Entropy of a five-state model with exclusions on the square lattice

Each site of the infinite square lattice is in one of the states a, b, c, d, e. Nearest neighbours may not form the pairs bd, be, cd, ce, dd or ee, in either order. All allowed configurations have weight 1. Bound κ = lim Z^(1/N), where Z sums these weights on a rectangle of N sites with free boundaries. The entropy per site is ln κ.

Bounds are rounded outwards (lower ones down, upper ones up). Gaps and percentages come from the printed numbers.

Let λₙ and μₙ be the growth factors of Z per row on an open strip and on a cylinder, with rows of n sites. Building Z column by column instead uses a matrix S that is symmetric, because the weights are mirror symmetric. Rayleigh's principle for S, with half of a strip as trial vector, gives κ^(n−m) ≥ λₙ/λₘ for odd m < n, and tr Sⁿ gives κⁿ ≤ μₙ for even n (Calkin–Wilf).

Each growth factor is the top eigenvalue of a transfer matrix T. Rows equivalent under spatial symmetry, exchanging d with e or exchanging b with c form one class, as do those joined by a slash, which continue alike. Entry (i, j) sums the weights of all rows of class j that can follow one of class i. Rows that are forbidden, or that nothing can follow, are left out.

Strip of 1, on a, b, d: T = [1 2 2; 1 2 0; 1 0 1] has the characteristic factor x³ − 4x² + x + 4, so λ₁ ≈ 3.3429.
Strip of 2, on aa, ab, ad, bb/bc, de: T = [1 4 4 4 2; 1 4 2 4 0; 1 2 3 0 1; 1 4 0 4 0; 1 0 2 0 1] maps (14, 12, 6, 11, 3) to (136, 118, 59, 106, 29), so 106/11 ≤ λ₂ ≤ 59/6. Numerically, λ₂ ≈ 9.7485. Closing it changes nothing, so μ₂ = λ₂.
Strip of 3, on aaa, aab, aad, aba, abb/abc, ada, ade, bab/bac, bad, bbb/bbc/bcb, dad, dae, ded: T = [1 4 4 2 8 2 4 4 8 8 2 2 2; 1 4 2 2 8 2 2 4 4 8 0 0 0; 1 2 3 2 4 2 3 0 2 0 1 1 1; 1 4 4 2 8 0 0 4 8 8 2 2 0; 1 4 2 2 8 0 0 4 4 8 0 0 0; 1 4 4 0 0 1 2 4 8 0 2 2 1; 1 2 3 0 0 1 2 0 2 0 1 1 1; 1 4 0 2 8 2 0 4 0 8 0 0 0; 1 2 1 2 4 2 1 0 2 0 0 0 0; 1 4 0 2 8 0 0 4 0 8 0 0 0; 1 0 2 2 0 2 2 0 0 0 1 0 1; 1 0 2 2 0 2 2 0 0 0 0 1 0; 1 0 2 0 0 1 2 0 0 0 1 0 1] maps (40, 35, 16, 37, 33, 19, 8, 32, 14, 30, 7, 7, 4) to (1168, 1028, 472, 1090, 974, 551, 239, 924, 406, 886, 211, 207, 118), so 924/32 ≤ λ₃ ≤ 211/7. Numerically, λ₃ ≈ 29.369.
Cylinder of 3, on aaa, aab, aad, abb/abc, ade, bbb/bbc: T = [1 6 6 12 6 8; 1 6 4 12 2 8; 1 4 5 4 4 0; 1 6 2 12 0 8; 1 2 4 0 3 0; 1 6 0 12 0 8] maps (56, 53, 22, 51, 10, 49) to (1570, 1486, 622, 1422, 280, 1378), so 1422/51 ≤ μ₃ ≤ 622/22. Numerically, μ₃ ≈ 28.003.
Cylinder of 4, on aaaa, aaab, aaad, aabb/aabc, aade, abab/abac, abad, abbb/abbc/abcb, adad, adae, aded, bbbb/bbbc/bbcc/bcbc, dede: T = [1 8 8 16 8 8 16 32 4 4 8 16 2; 1 8 6 16 4 8 12 32 2 2 2 16 0; 1 6 7 8 6 4 10 8 3 3 5 0 1; 1 8 4 16 2 8 8 32 0 0 0 16 0; 1 4 6 4 5 0 4 0 2 2 4 0 1; 1 8 4 16 0 8 8 32 2 2 0 16 0; 1 6 5 8 2 4 10 8 2 2 1 0 0; 1 8 2 16 0 8 4 32 0 0 0 16 0; 1 4 6 0 4 4 8 0 3 2 4 0 1; 1 4 6 0 4 4 8 0 2 3 2 0 0; 1 2 5 0 4 0 2 0 2 1 4 0 1; 1 8 0 16 0 8 0 32 0 0 0 16 0; 1 0 4 0 4 0 0 0 2 0 4 0 1] maps (232, 220, 92, 211, 39, 212, 86, 203, 43, 43, 20, 197, 11) to (19662, 18664, 7819, 17846, 3310, 17940, 7302, 17240, 3662, 3611, 1680, 16712, 933), so 3611/43 ≤ μ₄ ≤ 3662/43. Numerically, μ₄ ≈ 84.799.

Each eigenvalue lies between a Rayleigh quotient and the largest ratio (Tv)ᵢ/vᵢ of a positive vector (Collatz–Wielandt), and what follows uses those enclosures unrounded, or the exact values. The table takes the best m, and gives the least gap so far in ln κ over the entropy, Δ ≈ 1.11 per site. The time at n = 5 includes finding μ₅.
n | m | κ ≥ | κ ≤ | gap/Δ | time
2 | 1 | 2.9161 | 3.1223 | 6.2% | <0.01 s
3 | 1 | 2.9640 | – | 4.7% | <0.01 s
4 | 3 | 3.0263 | 3.0346 | 0.25% | 0.01 s
5 | 3 | 3.0286 | – | 0.18% | 0.05 s
6 | 5 | 3.03235 | 3.03295 | 0.018% | 0.4 s
7 | 5 | 3.03254 | – | 0.012% | 0.4 s
8 | 7 | 3.032835 | 3.032881 | 0.0014% | 13 s

The trial vector may also weight the states a, b, c, d, e along each side of the strip: (2, 2, 2, 1, 1) lifts √(λ₃/λ₁) from 2.9640 to 3.0315, and (2, 4, 0, 1, 1) lifts √(λ₅/λ₃) from 3.028684 to 3.032846.

Altogether 3.032846 ≤ κ ≤ 3.032881, so 1.109501 ≤ ln κ ≤ 1.109513. Averaging each interaction independently, like Pauling, gives κ ≈ 5 × (3/5)² = 1.8000, whose logarithm lies 47% of Δ below the lower bound.